The transverse-field Ising model on a 10-site fragment of the face-centred cubic lattice, at Γ = 0.5

With Pauli matrices on 10 sites, H = C − Γ Σ Xᵢ and C = Σ J ZᵢZⱼ over 18 bonds:
J = 2 on 3–7, 5–9, 6–7, 9–10
J = 1 on 1–2, 1–3, 2–4, 2–6, 4–5, 4–8, 8–10
J = −1 on 2–5, 2–7, 4–6, 4–9, 5–7, 6–9, 7–9
Bound the lowest energy E₀.

Bounds are rounded outwards (lower ones down, upper ones up), and the values g(b) are rounded down before they are summed. Errors come from the printed bounds.

C is least, −16, in 8 configurations, such as {1,3,4,6,9} down, which frustrates 1–3, 7–9, 8–10. So −16 − 10×0.5 = −21 ≤ E₀ ≤ −16. Give each site half of its bonds' energy, of size at most ½Σ|J|. Xᵢ anticommutes with that, so E₀ ≥ −2×√(0.5² + 1²) − 2×√(0.5² + 1.5²) − 4×√(0.5² + 2.5²) − 2×√(0.5² + 3.5²) ≥ −22.668. That ignores frustration. Sharing out only 0.25C, and bounding the rest by C's minimum, E₀ ≥ −0.75×16 − 2×√(0.5² + 0.25²) − 2×√(0.5² + 0.375²) − 4×√(0.5² + 0.625²) − 2×√(0.5² + 0.875²) ≥ −19.586.

No off-diagonal element is positive, so E₀ ≥ min Hψ/ψ over configurations, for any ψ > 0 (Barta). Take ψ = r^(C/2) with r = 0.66. If flipping site i raises C by 2bᵢ, then Hψ/ψ = Σ g(bᵢ) with g(b) = −b/2 − 0.5×0.66ᵇ, which is at least −3.528 at b = 7, −2.563 at 5, −1.644 at 3, −1.218 at 2, −0.83 at 1, −0.5 at 0, −0.258 at −1, −0.148 at −2, −0.24 at −3, −1.493 at −5, −5.666 at −7. The worst configuration at each value of C:
C | configurations | down spins of the worst | Hψ/ψ
−16 | 8 | {1,3,4,6,9} | 6g(5) + 2g(1) + 2g(0) ≥ −18.038
−14 | 8 | {2,5,7,8} | 5g(5) + g(2) + 2g(1) + g(0) + g(−1) ≥ −16.451
−12 | 10 | {2,3,5,7,8} | 4g(5) + 2g(2) + 2g(1) + 2g(−1) ≥ −14.864
−10 | 28 | {2,5,7} | 4g(5) + g(3) + 2g(1) + g(0) + g(−2) + g(−3) ≥ −14.444
−8 | 32 | {2,3,5,7} | 3g(5) + g(3) + g(2) + 2g(1) + g(−1) + g(−2) + g(−3) ≥ −12.857
−6 | 96 | {1,3,4,6} | g(7) + g(5) + 2g(3) + 2g(1) + 2g(0) + g(−3) + g(−5) ≥ −13.772
−4 | 140 | {1,4,6} | g(5) + 3g(3) + g(2) + g(1) + g(0) + g(−1) + g(−3) + g(−5) ≥ −12.034
−2 | 96 | {2,3,7,8} | g(5) + 2g(3) + 2g(2) + 3g(−1) + g(−3) + g(−5) ≥ −10.794
0 | 146 | {2,7} | g(5) + 2g(3) + 2g(1) + g(0) + g(−2) + 2g(−3) + g(−5) ≥ −10.132
2 | 168 | {1,4,6,7} | 3g(3) + g(2) + g(0) + 2g(−1) + 2g(−3) + g(−7) ≥ −13.312
4 | 98 | {1,2,3,4,6} | g(5) + 3g(1) + g(0) + g(−1) + g(−2) + g(−3) + 2g(−5) ≥ −9.185
6 | 92 | {4,6,7} | g(3) + 2g(1) + g(0) + 2g(−1) + g(−2) + 2g(−3) + g(−7) ≥ −10.614
8 | 68 | {1,3,4,6,7} | 2g(3) + 2g(0) + 2g(−1) + 2g(−3) + 2g(−7) ≥ −16.616
10 | 16 | {2,3,4,6,7} | g(2) + g(1) + g(0) + 2g(−1) + 3g(−3) + g(−5) + g(−7) ≥ −10.943
12 | 8 | {2,3,6,7} | g(2) + g(1) + 2g(−1) + g(−2) + g(−3) + 4g(−5) ≥ −8.924
14 | 8 | {1,3,6,7} | g(1) + g(0) + g(−2) + 5g(−3) + g(−5) + g(−7) ≥ −9.837
16 | 2 | {1,2,3,6,7} | 2g(−1) + 2g(−2) + 2g(−3) + 4g(−5) ≥ −7.264
So Barta's bound is E₀ ≥ −18.038.

The eigenvector certifies −17.32191 ≤ E₀ ≤ −17.32190. It has mean X ≈ 0.33, and weight ≈ 0.93 on the 8 minima of C. Optimized Barta and Rayleigh bounds, with sizes counted after symmetry, and errors from that upper end relative to the 1.3219 that it gains below −16:
  log ψ ∝ C (1 parameter): −18.012 (52%) and −17.124 (15%)
  a weight per bond (10 parameters, 0.1 s): −17.464 (11%) and −17.268 (4.1%)
  + ZᵢZⱼ at distance 2 (20 parameters, 0.1 s): −17.354 (2.4%) and −17.308 (1.1%)
  + all ZᵢZⱼ (25 parameters): −17.349 (2.1%) and −17.311 (0.82%)
  + any function of each bᵢ (36 parameters, 0.4 s): −17.3247 (0.21%) and −17.32114 (0.057%)
Minimizing ⟨H⟩ subject only to ⟨O†O⟩ ≥ 0 needs no enumeration. It gives −17.741 (32%; 80 moments) with O spanned by 1 and single Paulis, −17.485 (12%; 195 moments) with bond ZZ too and −17.32231 (0.031%; 1283 moments, 2 s) with all bond strings.

The two simple lower bounds at other fields, each retuned, with wC shared out among the sites and the rest bounded by C's minimum:
Γ | w | anticommutation ≥ | r | Barta ≥ | E₀ ≤
0.25 | 0.1 | −17.80 | 0.59 | −16.91 | −16.58
1 | 0.45 | −23.16 | 0.731 | −20.72 | −19.25
3 | 1 | −37.88 | 0.8593 | −35.59 | −32.93
10 | 1 | −102.75 | 0.9514 | −101.82 | −100.77